⁸⁴Nb in the p1/2–g9/2 shell model with a quadrupole force, spin 0

⁸⁴Nb is modelled as three protons and five neutrons outside an inert ⁷⁶Sr core, in the finite basis of the orbits 1p1/2 and 0g9/2 at ε = 0 and 0.9 MeV. They interact only through the force −0.05 MeV·(r₁r₂/b²)² P₂(cos θ₁₂) between distinct nucleons, for oscillator orbitals of length b. Bound E, the lowest of the 128 levels with spin I = 0 and either parity.

After allowing for any numerical error, bounds are rounded outwards (lower ones down, upper ones up). Gaps come from the printed numbers.

Diagonal elements of the interaction V, in MeV:
p1/2–p1/2, J = 0, 1: 0, 0
p1/2–g9/2, J = 4, 5: 0, 0 (T = 0) and 0, 0 (T = 1)
g9/2–g9/2, J = 0…9: −0.367, −0.322, −0.239, −0.128, −0.006, 0.106, 0.178, 0.178, 0.067, −0.200
Between J = 0 pairs in p1/2, g9/2, V ≈ [0, 0; 0, −0.367].

Average over all determinants of protons (p1/2)² (g9/2)¹, neutrons (p1/2)² (g9/2)³. Pair counts times means of the unrounded V, isospin 0 then 1, are 1.65·(−0.033) + 4.35·0.041 for g9/2–g9/2, with a mean of 0 for the other 22 pairs. With Σε = 3.6, this centroid, taken without regard to spin, is 3.72.

H is the sum over 28 pairs of V + (ε₁ + ε₂)/7, whose lowest eigenvalues, with their (J, T), are at least −0.110 (0⁺, 1), −0.066 (1⁺, 0), −0.001 (0⁺, 1) and −0.001 (1⁺, 0). So E ≥ 28·(−0.110) ≥ −3.08. By Yang's bound one pair state holds at most 8·18/(2·24) = 3 pairs, so filling the multiplets gives E ≥ 9·(−0.110) + 9·(−0.066) + 9·(−0.001) + 1·(−0.001) ≥ −1.60.

Minimizing ⟨H⟩ over two-body density matrices that obey necessary conditions gives a lower bound. Coupled to good angular momentum, the matrix has 18 entries, with ⟨I²⟩ = 0 and ⟨T²⟩ ≥ 2. D, Q and G require ⟨O†O⟩ ≥ 0 for O = aa, a†a† and a†a, and T1 and T2 require ⟨O†O + OO†⟩ ≥ 0 for a†a†a† and a†a†a, in blocks labelled by the rank, parity and isospin of O. Where a row's optimum clearly violates a block not yet imposed, one is named. The last row gives up isospin averaging, to fix exactly Z = 3 valence protons.
conditions | blocks, largest size | E ≥ | gap | violated eigenvalue | time
D | 14, 2 | −0.57 | 694% | G(1⁺, 0): −3.9 | 9 ms
DQ | 28, 2 | −0.26 | 637% | G(1⁺, 0): −3.0 | 20 ms
DG | 38, 2 | 2.15 | 191% | Q(1⁺, 0): −0.048 | 20 ms
DQG | 52, 2 | 2.16 | 189% | T2(11/2⁺, 1/2): −0.056 | 20 ms
+T1 | 93, 5 | 2.16 | 189% | T2(11/2⁺, 1/2): −0.056 | 50 ms
+T2 | 140, 16 | 2.33 | 157% | – | 0.2 s
+sharp Z | 156, 32 | 2.56 | 115% | – | 0.4 s
From above, diagonalization in the better parity sector (5,372 states, 2 s) gives 3.18. So 2.56 ≤ E ≤ 3.18 MeV, with the lower bound from the +sharp Z row, whose own certificate isn't printed. Gaps to that upper bound are shares of 0.54 MeV, the trial state's gain below the centroid.

In the trial state, the DQG certificate's squares make up its gap of 1.02 MeV (T² 42%, G 42%, D 16%). Of its 24 G blocks, these matter most. Listed, from unrounded values, are the lowest eigenvalue at the DQ optimum, the MeV lost if the block is dropped, its squares' value in the trial state, and the main transitions in its leading square (where that is well determined).
block | eigenvalue | loss | value | transitions
(0⁺, 1) | −0.20 | 0.099 | 0.13 | 69% g9/2→g9/2, 31% p1/2→p1/2
(3⁺, 0) | −0.57 | 0.088 | 0.03 | 100% g9/2→g9/2
(1⁺, 1) | −0.78 | 0.065 | 0.27 | 100% g9/2→g9/2
(1⁺, 0) | −3.00 | 0.045 | 0 | –
(5⁻, 0) | 0.30 | 0.012 | <0.001 | 100% g9/2→p1/2
(4⁻, 0) | 0.30 | 0.0096 | <0.001 | 100% g9/2→p1/2

The orbits' occupations (uncertified), and the number of pairs in the fullest J = 0 isotriplet:
optimum | p1/2 | g9/2 | pairs
DQ | 2.00 | 6.00 | 10.75
DQG | 3.68 | 4.32 | 2.68
+T1 | 3.68 | 4.32 | 2.68
+T2 | 3.80 | 4.20 | 2.80
diagonalization | 4.00 | 4.00 | 3.00

The lowest level of each of these spins, with the same H, has these two lower bounds and upper bound:
I | DQG | +T2, proton number fixed exactly | E ≤
0 | 2.16 | 2.56 | 3.18
1 | 2.16 | 2.55 | 2.74
2 | 2.18 | 2.55 | 2.79
3 | 2.20 | 2.55 | 2.87
4 | 2.23 | 2.56 | 2.92
5 | 2.26 | 2.58 | 3.05
6 | 2.31 | 2.62 | 3.18
These figures can't order I = 0, 2, 3, 4, 5 or 6 against I = 1.